Bazley's bounds for two particles on a sphere, with softened dipolar repulsion

Two spin-½ fermions on the surface of a sphere in ℝ³ have H = −½(∇₁² + ∇₂²) + V, with V = 2/(1 + r³) along the chord r, for unit radius. E is the second level of symmetry ³D°, whose states are functions of r times (x₁y₂ − x₂y₁)(z₁ + z₂) + (x₁z₂ − x₂z₁)(y₁ + y₂).

Bounds are rounded outwards (lower ones down, upper ones up). Gaps come from the printed numbers.

Write the state as f(r) times the free state with orbital momenta 1 and 2. On f, H = 4 + K + V, and means ⟨…⟩ have the weight r³(4 − r²)² on [0, 2]. Here Krᵏ = ¼k(k + 8) rᵏ − k(k + 2) rᵏ⁻², so Kr² = −8 + 5r² and Kr⁴ = −24r² + 12r⁴. ⟨Krᵏ⟩ = 0 and ⟨r⟩ = 128/105 give ⟨r²⟩ = 8/5, ⟨r³⟩ = 512/231, ⟨r⁴⟩ = 16/5, ⟨r⁵⟩ = 2048/429, ⟨r⁶⟩ = 256/35, ⟨r⁷⟩ = 8192/715, ⟨r⁸⟩ = 128/7, ⟨r⁹⟩ = 32768/1105 and ⟨r¹¹⟩ = 131072/1615.

K has eigenfunctions f₀ = 1, f₁ = 1 − (5/8)r² and f₂ = 1 − (3/2)r² + (7/16)r⁴, at 0, 5 and 12, and ⟨f₁²⟩ = ⟨1 − (5/4)r² + (25/64)r⁴⟩ = 1 − 2 + 5/4 = 1/4 and ⟨f₂²⟩ = ⟨1 − 3r² + (25/8)r⁴ − (21/16)r⁶ + (49/256)r⁸⟩ = 1 − 24/5 + 10 − 48/5 + 7/2 = 1/10. If P projects on the first n, Schwarz's inequality gives Bazley's V ≥ P(PV⁻¹P)⁻¹P. K plus this smaller operator is an n × n matrix with all other levels untouched, so its levels are lower bounds. V⁻¹ = (1 + r³)/2 needs
⟨f₀|1 + r³|f₀⟩ = ⟨1 + r³⟩ = 1 + 512/231 = 743/231
⟨f₀|1 + r³|f₁⟩ = ⟨1 − (5/8)r² + r³ − (5/8)r⁵⟩ = 1 − 1 + 512/231 − 1280/429 = −768/1001
⟨f₁|1 + r³|f₁⟩ = ⟨1 − (5/4)r² + r³ + (25/64)r⁴ − (5/4)r⁵ + (25/64)r⁷⟩ = 11707/12012
⟨f₀|1 + r³|f₂⟩ = ⟨1 − (3/2)r² + r³ + (7/16)r⁴ − (3/2)r⁵ + (7/16)r⁷⟩ = 1024/15015
⟨f₁|1 + r³|f₂⟩ = ⟨1 − (17/8)r² + r³ + (11/8)r⁴ − (17/8)r⁵ − (35/128)r⁶ + (11/8)r⁷ − (35/128)r⁹⟩ = −24064/85085
⟨f₂|1 + r³|f₂⟩ = ⟨1 − 3r² + r³ + (25/8)r⁴ − 3r⁵ − (21/16)r⁶ + (25/8)r⁷ + (49/256)r⁸ − (21/16)r⁹ + (49/256)r¹¹⟩ = 3996913/9699690.
Normalized, V⁻¹ ≈ [[1.608, −0.7672, 0.1078], [−0.7672, 1.949, −0.8944], [0.1078, −0.8944, 2.060]], which is inverted before rounding.
For n = 2, inverting and adding K gives [[0.7656, 0.3013], [0.3013, 5.6316]], with second eigenvalue 3.1986 + √(2.433² + 0.3013²) ≈ 5.650 < 12, so E − 4 ≥ 5.650.
For n = 3, inverting and adding K gives [[0.7873, 0.3634, 0.1165], [0.3634, 5.8083, 0.3319], [0.1165, 0.3319, 12.6233]], with second eigenvalue 5.818 < 21, so E − 4 ≥ 5.817.

Rayleigh–Ritz in the same functions gives upper bounds. Here are the bounds on E − 4, with gaps relative to V's shift of this level, about 0.838.
n | lower | upper | gap
2 | 5.650 | 5.865 | 26%
3 | 5.817 | 5.840 | 2.7%
4 | 5.8370 | 5.8382 | 0.14%
8 | 5.8381595 | 5.8381693 | 0.0012%
16 | 5.8381691267 | 5.8381691279 | 1.4×10⁻⁷%
Altogether 9.8381691267 ≤ E ≤ 9.8381691279.